Building Bazley's bound for ¹A′, ³A′ and ³A″ in LiHeH⁴⁺ (isosceles triangle with apex angle 120°, R = 0.8 bohr)

Two electrons move in the continuum around fixed nuclei: Li and H are each a distance R from He, at an angle of 120°, where R = 0.8. In atomic units Ĥ = h₁ + h₂ + 1/r₁₂, with h = −∇²/2 − 3/r_Li − 2/r_He − 1/r_H. Energies omit the nuclear repulsion, 2/0.8 + 6/0.8 + 3/1.386 ≈ 12.165. The point group is Cs, with Li at (0.48, 0, 0), He at (−0.30, −0.19, 0) and H at (−0.85, 0.38, 0). In each of the sectors ¹A′ (totally symmetric), ³A′ and ³A″ (transforming like z), the levels are E₀ ≤ E₁ ≤ …, with each multiplet counted once. Which configurations carry the lower bound on E₀?

Bounds are rounded outwards (lower ones down, upper ones up). Gaps and percentages come from the printed numbers.

The states of h below −1.39 are counted by the eigenvalues above 1 of its Birman–Schwinger kernel. Expanding that in 1518 Sturmians, with a bound on the rest, shows that eigenvalue number 15 is at most 0.953, so there are only 14: 10×a′ + 4×a″. Gaussian orbitals |i⟩ approximate those, and 5×a′ + 2×a″ more, marked °, allow for correlation. Bounds on their residuals prove h ≥ Σ eᵢ|i⟩⟨i| − 1.39(1 − P), where P projects on all 21. These are the main ones used below, with their radius about the centre of charge, their mean inverse distance from each kind of centre (which shows where they sit) and their e:

orbital | √⟨r²⟩ | ⟨1/r_Li⟩ | ⟨1/r_He⟩ | ⟨1/r_H⟩ | e
1a′ | 0.636 | 2.71 | 1.71 | 0.87 | −8.065
2a′ | 0.868 | 1.61 | 1.92 | 1.29 | −5.207
3a′ | 1.18 | 0.99 | 1.10 | 1.03 | −3.601
1a″ | 1.21 | 1.01 | 1.00 | 0.76 | −3.420
4a′ | 1.6 | 0.87 | 0.85 | 0.65 | −2.896
5a′ | 1.7 | 0.85 | 0.78 | 0.93 | −2.336
2a″ | 1.9 | 0.66 | 0.66 | 0.65 | −2.010
4a″ | 2.7 | 0.51 | 0.51 | 0.43 | −1.671
10a′ | 3.2 | 0.45 | 0.45 | 0.37 | −1.474
11a′° | 1.5 | 1.78 | 1.13 | 1.41 | −0.977
5a″° | 1.5 | 1.23 | 1.11 | 0.82 | −0.705
13a′° | 1.5 | 1.55 | 1.68 | 0.87 | −0.601
6a″° | 1.8 | 1.19 | 1.15 | 0.70 | −0.427
15a′° | 1.9 | 1.58 | 1.52 | 0.79 | −0.090

Without repulsion a configuration has its bare energy, the sum of its e. A state with an electron outside P is only known to lie above −8.065 − 1.39 = −9.455, a ceiling on every bound from these orbitals. Bazley's projection restores part of the repulsion: by Cauchy–Schwarz, 1/r₁₂ is at least the operator that is (Q r₁₂ Q)⁻¹ on a set Q of configurations and 0 elsewhere, so that replacement lowers every level. A bound is set either by an eigenvalue of the matrix inside Q or by something left outside. Q starts from the lowest configuration. Each later step adds the lowest one outside if that holds the bound down, and otherwise the one that gains most at that step. The first few give a certificate: with their bare energies D on a diagonal and a rounded matrix M ≥ Q r₁₂ Q, completing squares in D + M⁻¹ − x leaves as many negative ones as there are eigenvalues below x. That is done with the exact M⁻¹ and shown rounded, without terms under 0.0005, and rounding M and x can leave it a little below the table's row for the same configurations. The conclusions use each table's last row, and not these short certificates.

¹A′ has 15·16/2 (a′⊗a′) + 6·7/2 (a″⊗a″) = 141 configurations. From above, 256 correlated Gaussians give −14.4682, which leaves 1.6618 to recover from bare (1a′)².

added to Q | its bare energy | bound set by | E₀ ≥ | recovered
(1a′)² | −8.065 − 8.065 = −16.130 | Q's matrix | −14.794 | 80.4%
1a′ 4a′ | −8.065 − 2.896 = −10.961 | Q's matrix | −14.761 | 82.4%
(2a′)² | −5.207 − 5.207 = −10.414 | Q's matrix | −14.732 | 84.1%
1a′ 15a′° | −8.065 − 0.090 = −8.155 | Q's matrix | −14.711 | 85.4%
1a′ 10a′ | −8.065 − 1.474 = −9.539 | Q's matrix | −14.690 | 86.7%
1a′ 2a′ | −8.065 − 5.207 = −13.272 | Q's matrix | −14.679 | 87.3%
1a′ 13a′° | −8.065 − 0.601 = −8.666 | Q's matrix | −14.674 | 87.6%
all 141 |  | Q's matrix | −14.576 | 93.5%

For the first three, with x = −14.736:

rows of M | rows of M⁻¹, to four decimals | diagonal of D + M⁻¹ − x
0.750  −0.182  −0.150 | 1.4059  0.1503  0.1803 | 0.0119
−0.182  1.575  0.106 | 0.1503  0.6552  −0.0434 | 4.4302
−0.150  0.106  1.081 | 0.1803  −0.0434  0.9543 | 5.2763

The quadratic form is about 5.276(v₃ + 0.034v₁ − 0.008v₂)² + 4.430(v₂ + 0.034v₁)² + 0.0005v₁². Outside Q nothing is below 1a′ 2a′ at −13.272, so E₀ ≥ −14.736, against the table's −14.732.

³A′ has 15·14/2 (a′⊗a′) + 6·5/2 (a″⊗a″) = 120 configurations. From above, 256 correlated Gaussians give −12.3068, which leaves 0.9652 to recover from bare 1a′ 2a′.

added to Q | its bare energy | bound set by | E₀ ≥ | recovered
1a′ 2a′ | −8.065 − 5.207 = −13.272 | Q's matrix | −12.415 | 88.8%
2a′ 4a′ | −5.207 − 2.896 = −8.103 | Q's matrix | −12.400 | 90.3%
1a′ 5a′ | −8.065 − 2.336 = −10.401 | Q's matrix | −12.392 | 91.2%
2a′ 15a′° | −5.207 − 0.090 = −5.297 | Q's matrix | −12.387 | 91.7%
2a′ 10a′ | −5.207 − 1.474 = −6.681 | Q's matrix | −12.380 | 92.4%
1a′ 11a′° | −8.065 − 0.977 = −9.042 | Q's matrix | −12.376 | 92.8%
1a′ 13a′° | −8.065 − 0.601 = −8.666 | Q's matrix | −12.372 | 93.2%
all 120 |  | Q's matrix | −12.328 | 97.8%

For the first three, with x = −12.393:

rows of M | rows of M⁻¹, to four decimals | diagonal of D + M⁻¹ − x
1.167  −0.201  −0.165 | 0.8839  0.0940  0.0764 | 0.0049
−0.201  1.803  0.106 | 0.0940  0.5666  −0.0251 | 4.8566
−0.165  0.106  1.778 | 0.0764  −0.0251  0.5710 | 2.5630

The quadratic form is about 4.857(v₂ + 0.019v₁ − 0.005v₃)² + 2.563(v₃ + 0.030v₁)² + 0.0008v₁². Outside Q nothing is below 1a′ 3a′ at −11.666, so E₀ ≥ −12.393, against the table's −12.392.

³A″ has 15·6 (a′⊗a″) = 90 configurations. From above, 256 correlated Gaussians give −10.6300, which leaves 0.8550 to recover from bare 1a′ 1a″.

added to Q | its bare energy | bound set by | E₀ ≥ | recovered
1a′ 1a″ | −8.065 − 3.420 = −11.485 | Q's matrix | −10.726 | 88.8%
1a′ 4a″ | −8.065 − 1.671 = −9.736 | Q's matrix | −10.710 | 90.6%
1a′ 6a″° | −8.065 − 0.427 = −8.492 | Q's matrix | −10.693 | 92.6%
1a″ 4a′ | −3.420 − 2.896 = −6.316 | Q's matrix | −10.684 | 93.7%
2a′ 2a″ | −5.207 − 2.010 = −7.217 | Q's matrix | −10.681 | 94.0%
2a′ 5a″° | −5.207 − 0.705 = −5.912 | Q's matrix | −10.677 | 94.5%
1a″ 15a′° | −3.420 − 0.090 = −3.510 | Q's matrix | −10.674 | 94.9%
all 90 |  | Q's matrix | −10.651 | 97.5%

For the first three, with x = −10.694:

rows of M | rows of M⁻¹, to four decimals | diagonal of D + M⁻¹ − x
1.317  −0.311  −0.175 | 0.8110  0.1364  0.1468 | 0.0200
−0.311  2.562  −0.662 | 0.1364  0.4606  0.2078 | 1.4186
−0.175  −0.662  1.582 | 0.1468  0.2078  0.7353 | 2.9373

The quadratic form is about 2.937(v₃ + 0.050v₁ + 0.071v₂)² + 1.404(v₂ + 0.090v₁)² + 0.0014v₁². Outside Q nothing is below 1a′ 2a″ at −10.075, so E₀ ≥ −10.694, against the table's −10.693.

Taking out of the full Q every configuration with an orbital of one symmetry lowers the bounds by:

orbitals | ¹A′ | ³A′ | ³A″
a′ | 1.554 (to bare (1a′)²) | 0.944 (to bare 1a′ 2a′) | 0.834 (to bare 1a′ 1a″)
a″ | 0.020 | 0.004 | 0.834 (to bare 1a′ 1a″)

The full bounds took 16 s. In the vector that attains each (uncertified), the slack comes from the projected repulsion and from replacing h by e. Those two parts reach from the unrounded bound up to that vector's own true energy, and so need not add up to the gap to the Gaussians' upper bound. That gap is also given relative to the ionization energy (the ion's ground energy, from a separate trial function, less this level's upper bound: −8.063 + 14.468 = 6.405 for ¹A′, −8.063 + 12.306 = 4.243 for ³A′, −8.063 + 10.630 = 2.567 for ³A″).

sector | leading weights | true − projected repulsion | ⟨h₁ + h₂⟩ − bare | gap
¹A′ | (1a′)² 0.985, 1a′ 2a′ 0.0065, 1a′ 4a′ 0.0031 | 1.5958 − 1.4825 = 0.1133 | 0.0079 | 0.1078 (1.7%)
³A′ | 1a′ 2a′ 0.994, 1a′ 5a′ 0.0015 | 0.9388 − 0.9225 = 0.0163 | 0.0068 | 0.0212 (0.50%)
³A″ | 1a′ 1a″ 0.984, 1a′ 4a″ 0.0096, 1a′ 6a″° 0.0023 | 0.8201 − 0.8011 = 0.0190 | 0.0065 | 0.0210 (0.82%)